Exactly solvable pieces for the mixed-spin (5/2, 3/2) Heisenberg model on a bond-depleted triangular lattice, J = (1, 2/3)

Spins 5/2 (A sites) and 3/2 (B sites) sit on an infinite triangular lattice with 1/2 of its bonds removed. Its 2D cell has four sites (A1, A2, B1, B2), and B2(0,1) is B2 shifted by (0,1) cells. Each cell's six bonds form two symmetry classes:
class 1, J₁ = 1: A1–B1, A1–B2, A2–B1, A2–B2(0,1) (making chains)
class 2, J₂ = 2/3: A1–A2(−1,0), A1–A2(−1,−1) (making chains)
H = Σ J Sᵢ·Sⱼ counts each bond once, with ħ = 1. Bound the ground-state energy per site, e.

Decimal bounds are rounded outwards (lower ones down, upper ones up). Gaps and percentages come from the printed numbers.

Let cₖ be the mean of ⟨S·S⟩ over class k. The classes have 1 and 1/2 bonds per site, so e = c₁ + (1/3)c₂. An operator inequality on a small piece, averaged over its symmetry copies, constrains c₁ and c₂ in any state. Minimizing e under such constraints gives a lower bound. A piece's sites are numbered as listed, and a sum of spins shares its letter with its quantum number.

Single bonds allow −21/4 ≤ c₁ ≤ 15/4 for spins 3/2 and 5/2 and −35/4 ≤ c₂ ≤ 25/4 for spins 5/2 and 5/2, so e ≥ −49/6, with the optimum c = (−21/4, −35/4).

Stars.
(a) On the two-arm star {B1, A1, A2}, K = S₂+S₃ and T = S₁+K give S₁·K = (1/2)T(T+1) − (1/2)K(K+1) − 15/8, with minimum −9 at (K, T) = (5, 7/2) (next −15/2 at (4, 5/2), then −6 at (3, 3/2)). Its two bonds of class 1 give 2c₁ ≥ −9, which the last optimum's −21/2 violates.
(b) On the four-arm star {A1, B1, B2, A2(−1,0), A2(−1,−1)}, K = S₂+S₃+S₄+S₅ and T = S₁+K give S₁·K = (1/2)T(T+1) − (1/2)K(K+1) − 35/8, with minimum −45/2 at (K, T) = (8, 11/2) (next −20 at (7, 9/2), then −35/2 at (6, 7/2)). Its bonds 1–2, 1–3 (class 1) and 1–4, 1–5 (class 2) give 2c₁ + 2c₂ ≥ −45/2, which the last optimum's −28 violates.
By (a) and (b), e = (1/3)(2c₁) + (1/6)(2c₁ + 2c₂) ≥ −3 − 15/4 = −27/4, now at c = (−9/2, −27/4).

Trial states give upper bounds.
Put B1 and B2 down and A1 and A2 up, reversing with each step along the first axis. Then 4 of 4 and 2 of 2 bonds are antiparallel, so c = (−15/4, −25/4) and e ≤ −35/6 < −5.8333.
On each antiparallel bond, with i up and j down, now apply exp(−2iθ SˣᵢSʸⱼ), and write s = sin θ, u = cos θ. These gates commute, and a partner of spin S shortens a site's mean spin by u^(2S). Summing 2S over a site's partners gives m = 16 (A1, A2) and 10 (B1, B2). With g = uᵐ⁻¹, a gated bond's ⟨S·S⟩ is multiplied by gᵢgⱼ + s(gᵢ + gⱼ):
  c₁ = −(15/4)u²⁴ − (15/4)su⁹ − (15/4)su¹⁵
  c₂ = −(25/4)u³⁰ − (25/2)su¹⁵
At s = 0.07, c ≈ (−4.0451, −6.6494) and e ≤ −6.2615.

Each row keeps the pieces above it, except in the last column. Gaps run from the exact fractions above to the −6.2615 of the gated state, relative to its magnitude.
pieces added | inequalities kept for these pieces (the strongest for each left side) | e ≥ | gap | e ≥ from these and single bonds
single bonds | 4 | −8.1667 | 30% | −8.1667
stars | 5 | −6.7500 | 7.8% | −6.7500
Of the inequalities kept in all rows together, three aren't printed above, as no bound in the table needs them.

So −6.7500 ≤ e ≤ −6.2615. The gated state leaves slack 0.9098 in (a) and 1.1110 in (b). Multiplied by 1/3 and 1/6, that is 62% and 38% of the gap of 0.4885. With e ≤ −6.2615, the inequalities above force −4.500 ≤ c₁ ≤ −3.767; −7.483 ≤ c₂ ≤ −5.284. Separable pairs have c₁ ≥ −15/4, so there are entangled bonds in class 1.